The hyperfine ground state of a metal ion with 16 nuclei

A spin 1, S₁, has H = Σ A S₁·I (model values, MHz) with 1 × ⁵¹V (I = 7/2, A = 30), 6 × ¹H (I = 1/2, A = 12), 2 × ¹⁴N (I = 1, A = 4), 6 × ¹H (I = 1/2, A = −1) and 1 × ¹⁴N (I = 1, A = −2). Bound the lowest energy E₀.

Bounds are rounded outwards (lower ones down, upper ones up), term by term in the sums for δ. Errors come from the printed bounds.

E₀ is at least the sum of the minima of H's parts, and for spins a ≤ b a dot product lies between −a(b+1) and ab. Nucleus by nucleus, E₀ ≥ −30×1×(7/2 + 1) − 6×12×(1/2)×(1 + 1) − 2×4×1×(1 + 1) − 6×1×1×(1/2) − 2×1×1 = −228.

Call the groups' total spins S₂ to S₆. A star of bonds has no sign problem, so by Perron–Frobenius the ground state has each at its largest size, K = 7/2 for S₂, 6×1/2 = 3 for S₃, 2×1 = 2 for S₄, 6×1/2 = 3 for S₅ and 1 for S₆. Lieb–Mattis gives its total spin, S = |7/2 + 3 + 2 − 3 − 1 − 1| = 7/2. The collinear state gives E₀ ≤ −1×(30×7/2 + 12×3 + 4×2 + 1×3 + 2×1) = −154, and group by group E₀ ≥ −30×1×(7/2 + 1) − 12×1×(3 + 1) − 4×1×(2 + 1) − 1×1×3 − 2×1×1 = −200.

Slice the couplings into nested layers, each with one coupling to a sum of spins S(…):
  18 S₁·S₂ ≥ −18×1×(7/2 + 1) = −81
  8 S₁·S(2,3) ≥ −8×1×(13/2 + 1) = −60
  4 S₁·S(2,3,4) ≥ −4×1×(17/2 + 1) = −38
  −S₁·S₅ ≥ −1×1×3 = −3
  −2 S₁·S₆ ≥ −2×1×1 = −2
So E₀ ≥ −184.

The negative couplings give at least −5, and the positive ones can be treated better. Split S₁ into 2 spins 1/2, and minimize each alone. For spin 1/2 and A > 0 the ground state has every group up and the central spin down, mixed with single flip-flops. Its energy is −ΣAK/2 − δ, where the secular equation reads δ = Σ A²K/(2ΣAK + 2δ − A). Here 2ΣAK = 298 and A²K = 30²×7/2 = 3150, 12²×3 = 432, 4²×2 = 32. The right side falls with δ, so upper and lower bounds alternate, starting from half the largest A:
  δ ≤ 15 gives δ ≥ 3150/298 + 432/316 + 32/324 ≥ 10.57 + 1.36 + 0.09 = 12.02
  δ ≥ 12.02 gives δ ≤ 3150/292.04 + 432/310.04 + 32/318.04 ≤ 10.79 + 1.4 + 0.11 = 12.3
  δ ≤ 12.3 gives δ ≥ 3150/292.6 + 432/310.6 + 32/318.6 ≥ 10.765 + 1.39 + 0.1 = 12.255
  δ ≥ 12.255 gives δ ≤ 3150/292.51 + 432/310.51 + 32/318.51 ≤ 10.769 + 1.392 + 0.101 = 12.262
So E₀ ≥ −5 − 2×(298/4 + 12.262) = −178.524.

From above, couple spins of sizes a and b to c (a ⊗ b → c), step by step. In a coupled state Sᵢ acts as gᵢS(X) (projection theorem), with g = 1 at first. Joining X to Y adds the energy G times the product S(X)·S(Y), where G = Σ A gᵢgⱼ over the bonds between them:
  Align S(2,3) to 13/2: g = 6/13 for spin 3 and 7/13 for spin 7/2.
  Align S(5,6) to 4: g = 1/4 for spin 1 and 3/4 for spin 3.
  S₁ with S(2,3), 1 ⊗ 13/2 → 11/2: product (35.75 − 2 − 48.75)/2 = −7.5, G = 30×(7/13) + 12×(6/13) = 282/13, energy −2115/13; g scales by (2 − 7.5)/35.75 = −2/13 and 15/13.
  S(1,2,3) with S₄, 11/2 ⊗ 2 → 15/2: product (63.75 − 35.75 − 6)/2 = 11, G = 4×(−2/13) = −8/13, energy −88/13; g scales by (35.75 + 11)/63.75 = 11/15 and 4/15.
  S(1,2,3,4) with S(5,6), 15/2 ⊗ 4 → 7/2: product (15.75 − 63.75 − 20)/2 = −34, G = −1×(−22/195)×(3/4) − 2×(−22/195)×(1/4) = 11/78, energy −187/39.
So E₀ ≤ −2115/13 − 88/13 − 187/39 = −6796/39, with S = 7/2.

Diagonalizing 1206 states certifies −178.00 ≤ E₀ ≤ −177.99 MHz. Measured from the upper end, and relative to the 23.99 that it gains below the collinear state, the errors are 208% for nuclei, 92% for groups, 25% for layers, 2.2% for δ and 16% for the coupled state. At total Sᶻ = 7/2, ⟨Sᶻ⟩ ≈ −0.735 for S₁, 2.931 for S₂, 2.616 for S₃, 1.795 for S₄, −2.331 for S₅ and −0.776 for S₆.